Beyond T2 with three-electron density matrices: nitryl fluoride (NO₂F), (8e, 7o)

The model geometry is planar C2v, with these bond lengths in Å: N–F 1.43; each N–O 1.17. Angle: O1–N–O2 135°. H is the Coulomb Hamiltonian of 8 electrons in the 7 natural orbitals of a ¹A₁ CASSCF/def2-SVP solution, with 12 inner orbitals (7 a₁, 1 b₁, 4 b₂) kept full. This finite model is defined by its integrals in double precision, and its lower bounds say nothing about the continuum.

Orbitals (C2v labels; main atomic weights):
1 (a₁): σ(N–O); O 2p 57%, N 2s 31%
2 (b₁): π(N–O); N 2p 55%, O 2p 44%
3 (b₂): σ(N–O); O 2p 58%, N 2p 38%
4 (a₂): nonbonding π; O 2p 99%
5 (b₁): π*(N–O); O 2p 54%, N 2p 43%
6 (a₁): σ*(N–O); N 2s 42%, O 2p 38%
7 (b₂): σ*(N–O); N 2p 41%, O 2p 33%, non-valence 10%

The determinant Φ with occupations |2222000⟩ lies at −303.1582 hartree. E is H's lowest singlet eigenvalue, in millihartree (mEh) from there, and −E will be called the correlation energy. How much of the gap that the two-electron conditions leave do the four three-electron conditions close, and which of them matter?

Energy bounds are rounded outwards (lower ones down, upper ones up). The gaps and percentages that follow come from the printed numbers, except the last sentence's shares, which are rounded to add up to 100%.

⟨H⟩ is linear in the one- and two-electron density matrices (the moments), so its minimum under conditions that every state obeys is a lower bound, here certified in interval arithmetic. The minimizing moments are called the optimum. With annihilators a, occupations n = a†a and their total N, ⟨B†B⟩ ≥ 0 for any linear combination B of monomials aa (D), a†a† (Q) or a†a (G). For aaa (T1) or a†aa (T2), the three-electron terms cancel in ⟨B†B + BB†⟩ ≥ 0. The moments are spin-invariant, and obey the sum rules ⟨X(N − 8)⟩ = ⟨XS_z⟩ = 0 for X = 1 or a†a.

Full CI (136 ¹A₁ functions) gives a state Ψ with the leading weights |2222000⟩ 0.930, |2220200⟩ 0.029, |2211110⟩ 0.0085, |2112101⟩ 0.0059, |1122110⟩ 0.0056, |2022200⟩ 0.0053. Ψ proves E ≤ −134.1640 and is numerically exact, so a lower bound's gap to that is its own slack. With two-electron moments alone:
conditions | E ≥ | gap | gap over −E | seconds
DQG | −145.27 | 11.106 | 8.3% | 0.1
DQG+T1 | −138.15 | 3.986 | 3.0% | 0.2
DQG+T1+T2 | −134.740 | 0.576 | 0.43% | 0.8

T1 and T2 each ask only that a sum of two squares be positive. With three-electron moments as further unknowns, each square can be held positive alone: ⟨B†B⟩ ≥ 0 for B of type aaa (D3) and a†a†a† (Q3), which add up to T1, and a†aa (E3) and a†a†a (F3), which add up to T2. The sum rules, now also with X = a†a†aa, tie the 56 electron triples to the 28 pairs. The unknowns grow from 197 to 1,995, and the new conditions are matrices of these sizes, by spatial symmetry.
operators | a₁ | a₂ | b₁ | b₂
D3, Q3, spin 1/2 | 28 | 28 | 28 | 28
D3, Q3, spin 3/2 | 8 | 11 | 8 | 8
E3, F3, spin 1/2 | 86 | 85 | 86 | 86
E3, F3, spin 3/2 | 36 | 39 | 36 | 36

Each line below adds some of them to DQG+T1+T2. An eigenvalue is the least value of a condition's mean square over B with coefficients of norm 1, and the last column has those below −10⁻⁵ of the conditions left out, at the optimum found. That optimum is uncertified. Its three-electron moments do not enter ⟨H⟩ and need not be unique, so one violated inequality can sometimes be mended at no cost, even where the whole condition cannot.
added | E ≥ | gap over −E | share of the DQG+T1+T2 gap closed | seconds | eigenvalues
D3 and Q3 | −134.740 | 0.43% | 0% | 7.1 | E3 −0.0026, F3 −0.0028
E3 | −134.410 | 0.18% | 57% | 9.1 | Q3 −0.00094, F3 −0.0013
F3 | −134.2198 | 0.042% | 90% | 8.5 | D3 −0.00013, Q3 −0.00001, E3 −0.00021
E3 and F3 | −134.1827 | 0.014% | 97% | 9.6 | –
all four | −134.1800 | 0.012% | 97% | 11 | –

With D3 and Q3, the optimum violates F3, for example on orbitals 2 [π(N–O)], 3 [σ(N–O)], 4 [nonbonding π] and 6, 7 [σ*(N–O)]. Take B₁ = a†₂↑a†₃↓a₆↓ and B₂ = a†₃↓a†₄↑a₇↓.
rounded mean of | Ψ | optimum
B₁†B₁ = (1−n₂↑)(1−n₃↓)n₆↓ = n₆↓ − n₂↑n₆↓ − n₃↓n₆↓ + n₂↑n₃↓n₆↓ | 0.000255 | 0.000252
B₂†B₂ = (1−n₃↓)(1−n₄↑)n₇↓ | 0.000241 | 0.000140
B₁†B₂ = (1−n₃↓)a†₄↑a†₆↓a₇↓a₂↑ | −0.000174 | −0.000226
In the last column the cross term's size exceeds the Cauchy–Schwarz limit √(0.000252×0.000140) = 0.000188. For B = B₁ + B₂, ⟨B†B⟩ = 0.000252 + 0.000140 − 2×0.000226 = −0.000060, against 0.000148 in Ψ. T2 lets this pass, because the optimum's ⟨BB†⟩ is about 1.9, which makes up for it. Imposing this 2×2 block alone gains next to nothing.

With E3, the optimum violates F3, for example on orbitals 2 [π(N–O)] and 4 [nonbonding π]. For B = a†₂↑a†₄↑a₄↓, B†B = (1−n₂↑)(1−n₄↑)n₄↓ = n₄↓ − n₂↑n₄↓ − n₄↑n₄↓ + n₂↑n₄↑n₄↓ has the mean 0.00001 in Ψ, but −0.00013 in that optimum. T2 lets this pass, because the optimum's ⟨BB†⟩ is about 0.0057, which makes up for it. Imposing this inequality alone gains next to nothing.

The optima can be compared with Ψ. In this selection, n with no arrow counts both spins, and S is an orbital's spin.
rounded mean of | Ψ | all four | DQG+T1+T2 | DQG
n₁ | 1.982 | 1.982 | 1.981 | 1.979
n₂ | 1.975 | 1.975 | 1.975 | 1.967
n₃ | 1.973 | 1.972 | 1.972 | 1.970
n₄ | 1.927 | 1.927 | 1.927 | 1.919
n₅ | 0.097 | 0.097 | 0.098 | 0.110
n₆ | 0.028 | 0.028 | 0.029 | 0.032
n₇ | 0.019 | 0.019 | 0.019 | 0.022
a†₅↑a†₅↓a₄↓a₄↑ | −0.167 | −0.167 | −0.167 | −0.176
a†₅↑a†₅↓a₂↓a₂↑ | −0.072 | −0.072 | −0.072 | −0.085
a†₇↑a†₇↓a₃↓a₃↑ | −0.045 | −0.045 | −0.046 | −0.060
S₄·S₅ | −0.008 | −0.008 | −0.008 | −0.007
S₂·S₅ | −0.007 | −0.007 | −0.007 | −0.005

So −134.1800 ≤ E ≤ −134.1640. The three-electron conditions divide the gap by about 0.576/0.0160 = 36, for 14 times the run time. What is left is the sum of the certificate's squares in Ψ. In the one found, before rounding, F3 holds 64%, E3 holds 28% and Q3 holds 8%.